Two strictly correlated electrons in an exponential dot with a dome-shaped core

In the continuous plane, two electrons have a density ρ that is the sum of a part ∝ (1 − r²/4) for r < 2, holding 0.5, and a part ∝ exp(−r), holding 1.5. Pairs at distance d repel with w = exp(−d/2)/d. V is the least mean repulsion of any plan, a joint distribution of the two positions with density ρ.

Bounds on the repulsion are rounded outwards (lower ones down, upper ones up). Gaps come from the printed numbers.

The distance is at most r₁ + r₂, with equality on opposite sides of the centre. Its mean is therefore at most ∫rρ = 0.5·(16/15) + 1.5·2 = 53/15, and as w is falling and convex, V ≥ w(∫rρ) ≥ 0.0483. Convexity also makes it best to match small radii with large ones, since swapping partners brings two distances closer together whenever one pair has both larger radii. With N(r) the mean number within r, the optimal plan has N(r₁) = t and N(r₂) = 2 − t, for t uniform in (0, 1). The two radii meet at r = 1.42.

To bound its energy, cut t into K equal slices. Since w is convex, a pair's mean repulsion in a slice is at least w at its mean distance (Jensen), and at most the chord of w there, drawn across all distances that the positions' ranges allow (w at the least, if they are unbounded). For K = 5, with the chords from unrounded radii:
t | inner radius | outer radius | mean distance | repulsion ≥ | ≤
0 to 0.2 | 0 to 0.506 | 3.52 to ∞ | 0.3265 + 4.745 | 0.0156 | 0.0488
0.2 to 0.4 | 0.506 to 0.761 | 2.60 to 3.52 | 0.6378 + 3.017 | 0.0440 | 0.0492
0.4 to 0.6 | 0.761 to 0.984 | 2.02 to 2.60 | 0.8736 + 2.297 | 0.0646 | 0.0687
0.6 to 0.8 | 0.984 to 1.20 | 1.67 to 2.02 | 1.09 + 1.83 | 0.0795 | 0.0823
0.8 to 1 | 1.20 to 1.42 | 1.42 to 1.67 | 1.308 + 1.541 | 0.0844 | 0.0865

Averaging over the slices, with the last upper bound standing for V in gap/V:
K | V ≥ | V ≤ | gap/V | time
1 | 0.0483 | 0.3461 | 509% | <0.01 s
2 | 0.0548 | 0.1174 | 107% | <0.01 s
5 | 0.05762 | 0.06710 | 16% | <0.01 s
20 | 0.05840 | 0.05909 | 1.2% | 0.03 s
100 | 0.058484 | 0.058521 | 0.063% | 0.1 s
500 | 0.05848964 | 0.05849178 | 0.0037% | 0.5 s

The dual certificate is the Kantorovich potential u, with u′(r) = w′(r + f), where f is the partner's radius, and u(∞) = 0. Then u(r₁) + u(r₂) − w(d) is greatest on the plan, where it equals 0.1969, so V = ∫ρu − 0.1969. Uncertified values:
r | N(r) | f | w(r + f) | u(r) | u(f)
0.1 | 0.010 | 7.16 | 0.0037 | 0.1968 | 0.0038
0.24 | 0.051 | 5.20 | 0.0121 | 0.1961 | 0.0129
0.43 | 0.150 | 3.89 | 0.0267 | 0.1935 | 0.0301
0.64 | 0.300 | 2.994 | 0.0447 | 0.1879 | 0.0538
0.82 | 0.452 | 2.434 | 0.0604 | 0.1804 | 0.0769
0.98 | 0.597 | 2.031 | 0.0737 | 0.1716 | 0.0991
1.1 | 0.708 | 1.807 | 0.0804 | 0.1638 | 0.1136
1.3 | 0.893 | 1.548 | 0.0845 | 0.1497 | 0.1318
1.5 | 1.068 | 1.344 | 0.0848 | 0.1352 | 0.1465
1.8 | 1.288 | 1.104 | 0.0806 | 0.1141 | 0.1635
2.6 | 1.599 | 0.762 | 0.0554 | 0.0692 | 0.1831
3.9 | 1.851 | 0.428 | 0.0265 | 0.0299 | 0.1936